Hydrogen near a hard hyperbolic hollow

Let r₁ and r₂ be the distances from z = −0.5 and z = 0.5 on the axis. An electron is kept to r₁ − r₂ > 0.8, with ψ = 0 on the boundary and H = −½∇² − 1/r₂, in atomic units. Enclose E, the lowest level with L_z = 1, in the 3D continuum.

Bounds are rounded outwards (lower ones down, upper ones up), as are the least and greatest ratios before they are added. Gaps come from the printed numbers.

Removing the wall gives E ≥ −1/8.

With ξ, η = (r₁ ± r₂) and ψ = (x + iy) f(ξ)g(η), 2r₁r₂(H − ε)ψ/ψ = α(ξ) + β(η), where
  αf = (1 − ξ²)f″ − 4ξf′ − (½εξ² + ξ)f,
  βg = (η² − 1)g″ + 4ηg′ + (½εη² − η)g.
For positive f and g that vanish at the wall, min α + min β ≥ 0 proves E ≥ ε, and max α + max β ≤ 0 proves E ≤ ε, since (H − ε)ψ/ψ then has one sign (Barta). Write ε = −p²/0.5. Put t = (ξ − 1)/(ξ + 1) in f and η = 1 − 0.2t in g, with derivatives in t from now on. The form f = e^(−pξ)(ξ + 1)^σ u(t), with σ = 0.5/p − 2, keeps α bounded. When a quotient's numerator and denominator are expanded in t^j(1 − t)^(n − j), it is a weighted mean of the ratios of their coefficients.

At p = 0.0786:
  154449αu = −(154449t − 308898t² + 154449t³)u″ − (308898 + 989747.2344t − 1347204t²)u′ − (1452140.05465596 + 3611398t)u,
  u = 1 + 11t + 15t²,
  α = (−4850018.05465596 − 44372568.17961556t − 67113711.8518394t² − 18388320t³)/[154449(1 + 11t + 15t²)],
  with ratios −4850018.05465596/154449 ≈ −31.402, −58922622.34358344/2162286 ≈ −27.250, −170408902.3750384/6177960 ≈ −27.583, −134724618.08611092/4170123 ≈ −32.307.
  βg = −(10t − t²)g″ − (20 − 4t)g′ − (1.00617796 − 0.202471184t + 0.0002471184t²)g, and a finite β needs g″(1) = −(16/9)g′(1),
  g = (1 − t)(78 − 53t + 12t² − t³) = 78 − 131t + 65t² − 13t³ + t⁴,
  β = (2541.51811912 − 1734.879815768t + 383.1756164928t² − 24.5510705568t³ − 0.2054366048t⁴ + 0.0002471184t⁵)/(78 − 53t + 12t² − t³),
  with ratios 2541.51811912/78 ≈ 32.584, 10972.710779832/337 ≈ 32.560, 18858.8375446208/580 ≈ 32.515, 16130.8780755136/497 ≈ 32.456, 6868.290604288/212 ≈ 32.398, 1165.0576598016/36 ≈ 32.363.
Since −32.31 + 32.36 > 0, E ≥ −0.012356.

At p = 0.0777:
  603729αu = −(603729t − 1207458t² + 603729t³)u″ − (1207458 + 3959987.0268t − 5355084t²)u′ − (5767529.13974559 + 14552458t)u,
  u = 1 + 12t + 29t² + 20t³ + 3t⁴,
  α = (−20257025.13974559 − 236331497.99854708t − 582168476.60702211t² − 390721276.4029118t³ − 63545543.74083677t⁴ − 1130610t⁵)/[603729(1 + 12t + 29t² + 20t³ + 3t⁴)],
  with ratios −20257025.13974559/603729 ≈ −33.553, −337616623.69727503/10263393 ≈ −32.895, −1730064719.99866633/52524423 ≈ −32.938, −3757785945.61271651/114104781 ≈ −32.933, −3638104644.06064297/110482407 ≈ −32.929, −1294154429.88906335/39242385 ≈ −32.978.
  βg = −(10t − t²)g″ − (20 − 4t)g′ − (1.00603729 − 0.202414916t + 0.0002414916t²)g,
  g = (1 − t)(39 − 26t + 5t²) = 39 − 65t + 31t² − 5t³,
  β = (1260.76454569 − 785.948848736t + 79.6976075616t² + 1.0183533616t³ − 0.001207458t⁴)/(39 − 26t + 5t²),
  with ratios 1260.76454569/39 ≈ 32.327, 4257.109334024/130 ≈ 32.747, 5286.4383354936/161 ≈ 32.835, 2845.6252050368/88 ≈ 32.337, 555.5304504192/18 ≈ 30.863.
Since −32.89 + 32.84 < 0, E ≤ −0.012074.

Polynomials fitted to flatten α and β do better, and are checked exactly. Numerical solutions guide the fits and each ε. The ranges are taken at ε ≈ E, and gaps are relative to the free level's binding 1/8.
degree | range of α | range of β | lower | upper | relative gap | seconds
2 | 2.3 | 17 | −0.0143 | −0.0078 | 0.052 | 0.1
3 | 0.11 | 0.77 | −0.01241 | −0.01211 | 0.0024 | 0.1
4 | 6.2e-4 | 0.011 | −0.0122203 | −0.0122165 | 3.0e-5 | 0.1
6 | 7.4e-9 | 3.8e-7 | −0.01221834537 | −0.01221834523 | 1.1e-9 | 0.1
α and β approach the separation constants −32.52 and 32.52 (uncertified).

Scaling the wall and both foci together:
nucleus's z | lower | upper
0.35 | −0.01213 | −0.01212
0.45 | −0.01219 | −0.01218
0.5 | −0.01222 | −0.01221
0.7 | −0.01235 | −0.01234